Hydrogen in a lens-shaped cavity and an electric field

Hard paraboloids keep an electron to r + z < 6 and r − z < 6, with H = −½∇² − 1/r + 0.2z, in atomic units. Enclose E, the lowest level with L_z = 0, in the 3D continuum.

Bounds are rounded outwards (lower ones down, upper ones up), as are the least and greatest ratios before they are added. Gaps come from the printed numbers.

The cavity runs from z = −3 to 3, so the free atom gives E ≥ −0.5 − 0.6.

With ξ = r + z, η = r − z and ψ = f(ξ)g(η), r(H − ε)ψ/ψ = α(ξ) + β(η) − 1, where
  αf = −ξf″ − f′ + (0.05ξ² − ½εξ)f,
  βg = −ηg″ − g′ + (−0.05η² − ½εη)g.
For positive f and g that vanish at the wall, min α + min β ≥ 1 proves E ≥ ε, and max α + max β ≤ 1 proves E ≤ ε, since (H − ε)ψ/ψ then has one sign (Barta). Put ξ = 6t in f and η = 6t in g, with derivatives in t from now on. When a quotient's numerator and denominator are expanded in t^j(1 − t)^(n − j), it is a weighted mean of the ratios of their coefficients.

At ε = −0.7:
  3αf = −0.5t f″ − 0.5f′ + (6.3t + 5.4t²)f, and a finite α needs f″(1) = −f′(1),
  f = (1 − t)(17 − 41t + 43t² − 22t³ + 5t⁴) = 17 − 58t + 84t² − 65t³ + 27t⁴ − 5t⁵,
  α = (29 − 31.9t − 13t² − 13t³ + 93.6t⁴ − 87.3t⁵ + 27t⁶)/[3(17 − 41t + 43t² − 22t³ + 5t⁴)],
  with ratios 29/51 ≈ 0.5686, 142.1/183 ≈ 0.7765, 262.5/279 ≈ 0.9409, 196/240 ≈ 0.8167, 92.6/126 ≈ 0.7349, 23.4/39 ≈ 0.6000, 4.4/6 ≈ 0.7333.
  3βg = −0.5t g″ − 0.5g′ + (6.3t − 5.4t²)g, and a finite β needs g″(1) = −g′(1),
  g = (1 − t)(5 − 8t + 8t² − 3t³) = 5 − 13t + 16t² − 11t³ + 3t⁴,
  β = (6.5 + 6t − 53.4t² + 93.6t³ − 62.1t⁴ + 16.2t⁵)/[3(5 − 8t + 8t² − 3t³)],
  with ratios 6.5/15 ≈ 0.4333, 38.5/51 ≈ 0.7549, 35.6/78 ≈ 0.4564, 34.4/69 ≈ 0.4986, 21.4/33 ≈ 0.6485, 6.8/6 ≈ 1.1333.
Since 0.568 + 0.433 > 1, E ≥ −0.7.

At ε = −0.3:
  15αf = −2.5t f″ − 2.5f′ + (13.5t + 27t²)f,
  f = (1 − t)(11 − 22t + 20t² − 9t³ + 2t⁴) = 11 − 33t + 42t² − 29t³ + 11t⁴ − 2t⁵,
  α = (82.5 − 189t + 315t² − 449t³ + 418.5t⁴ − 216t⁵ + 54t⁶)/[15(11 − 22t + 20t² − 9t³ + 2t⁴)],
  with ratios 82.5/165 ≈ 0.500, 306/660 ≈ 0.464, 607.5/1125 ≈ 0.540, 571/1065 ≈ 0.536, 309/600 ≈ 0.515, 84/195 ≈ 0.431, 16/30 ≈ 0.533.
  3βg = −0.5t g″ − 0.5g′ + (2.7t − 5.4t²)g,
  g = (1 − t)(3 − 3t + 4t² − 2t³) = 3 − 6t + 7t² − 6t³ + 2t⁴,
  β = (3 − 2.9t − 8.3t² + 27t³ − 27t⁴ + 10.8t⁵)/[3(3 − 3t + 4t² − 2t³)],
  with ratios 3/9 ≈ 0.333, 12.1/36 ≈ 0.336, 10.1/66 ≈ 0.153, 14.7/66 ≈ 0.223, 5.5/33 ≈ 0.167, 2.6/6 ≈ 0.433.
Since 0.54 + 0.44 < 1, E ≤ −0.3.

Polynomials fitted to flatten α and β do better, and are checked exactly. Numerical solutions guide the fits and each ε. The ranges are taken at ε ≈ E, and gaps are relative to the free level's binding 1/2. Degrees 2, 3 and 4 gave no enclosure.
degree | range of α | range of β | lower | upper | relative gap | seconds
6 | 0.0025 | 0.0078 | −0.513 | −0.500 | 0.026 | 0.2
8 | 1.4e-4 | 1.9e-4 | −0.50498 | −0.50463 | 7.0e-4 | 0.1
11 | 1.6e-7 | 5.3e-7 | −0.50480453 | −0.50480380 | 1.5e-6 | 0.2
15 | 7.7e-11 | 8.2e-11 | −0.50480415480 | −0.50480415462 | 3.6e-10 | 0.3
α and β approach the separation constants 0.5796 and 0.4204 (uncertified).

Varying the coefficient of z:
coefficient of z | lower | upper
−0.2 | −0.50481 | −0.50480
0 | −0.47319 | −0.47318
0.2 | −0.50481 | −0.50480
0.4 | −0.60151 | −0.60150
E is concave in that coefficient, so at 0.2 the chords give −0.49 ≤ ⟨z⟩ ≤ −0.15.